A renormalized lower bound for the XY chain in a transverse field

Each site n ∈ ℤ has a spin ½, with Pauli matrices Xₙ, Yₙ, Zₙ, and

H = Σₙ [−XₙXₙ₊₁ − 0.5 YₙYₙ₊₁ − 0.25 Zₙ].

Bound the ground-state energy per site, e, by consistent marginals that a matrix-product tensor compresses.

Bounds are rounded outwards (lower ones down, upper ones up). Gaps come from the printed numbers.

Take the matrix-product state with A(↑) = [[9, 3], [−3, 2]] and A(↓) = [[−8, 3], [−3, 0]]. On the entries 11, 12, 22 of a symmetric M, its transfer map M → ΣAMAᵀ is [[145, 6, 18], [−3, 0, 6], [18, −12, 4]], with leading eigenvalue 147.19. Contracting with the left and right fixed points [[0.887, 0.013], [0.013, 0.113]] and [[0.887, −0.013], [−0.013, 0.113]] (shown rounded) gives ⟨XₙXₙ₊₁⟩ = 0.92856, ⟨YₙYₙ₊₁⟩ = 0.24581 and ⟨Zₙ⟩ = 0.09365, so e ≤ −1.0748. Bond dimension χ = 16 gives e ≤ −1.075996. The best product state found has −1.015625, which puts the correlation energy at about 0.060371. Gaps to −1.075996, in brackets below, are fractions of that.

Minimizing the energy over density matrices of a window whose left and right marginals agree gives e ≥ −1.50001 on 2 sites (702%), −1.146 on 3 (116%), −1.121 on 4 (75%), −1.096 on 5 (33%), −1.0849 on 6 (15%), −1.0831 on 7 (12%) and −1.0786 on 8 (4.3%), the last in 16 s.

Beyond six sites, keep only ω = (1⊗W⊗1)ρ(1⊗W⊗1)ᵀ, of side 4χ², where W sends the inner spins to the product of their matrices: ↑↑ → [[72, 33], [−33, −5]], ↑↓ → [[−81, 27], [18, −9]], ↓↑ → [[−81, −18], [−27, −9]], ↓↓ → [[55, −24], [24, −9]], and so on. If R and L multiply in one more spin's matrix on the right and on the left, the next length's ω′ ⪰ 0 has tr_right ω′ = (1⊗R)ω(1⊗R)ᵀ and tr_left ω′ = (L⊗1)ω(L⊗1)ᵀ. The state is also averaged over the rotation by π about z, which the six-site ρ must respect. The true state meets all these conditions whatever the tensor, so each entry below is a lower bound on e. A column ends when it stalls, closes the gap or grows costly.

sites | side of ρ | the tensor above | a χ = 3 tensor with energy −1.075945 | a χ = 4 tensor with energy −1.075979
8 | 256 | −1.0789 (4.8%), 0.2 s | −1.0786 (4.3%), 0.5 s | −1.0786 (4.3%), 4 s
12 | 4096 | −1.0782 (3.7%), 0.4 s | −1.07647 (0.79%), 2 s | −1.07640 (0.67%), 18 s
16 | 65536 | −1.0782 (3.7%), 0.6 s | −1.07623 (0.39%), 4 s | −1.07612 (0.21%), 31 s
24 | 2²⁴ | not run | −1.07619 (0.32%), 6 s | −1.076064 (0.11%), 61 s
32 | 2³² | not run | −1.07619 (0.32%), 9 s | not run

Compression leaves a gap of 0.000068 at best in this table, 38 times smaller than the 0.002604 of eight full sites. A random χ = 2 tensor gives −1.0819 (9.8%) on 12 sites. Altogether −1.076064 ≤ e ≤ −1.075996. The lower bound comes from the table's entry for 24 sites and χ = 4, and the upper from the state with χ = 16, by separate certificates that are not printed.

uncertified mean | optimum on 24 sites, χ = 4 | a trial state of large χ
XₙXₙ₊₁ | 0.9240 | 0.9244
YₙYₙ₊₁ | 0.2542 | 0.2532
Zₙ | 0.0998 | 0.0998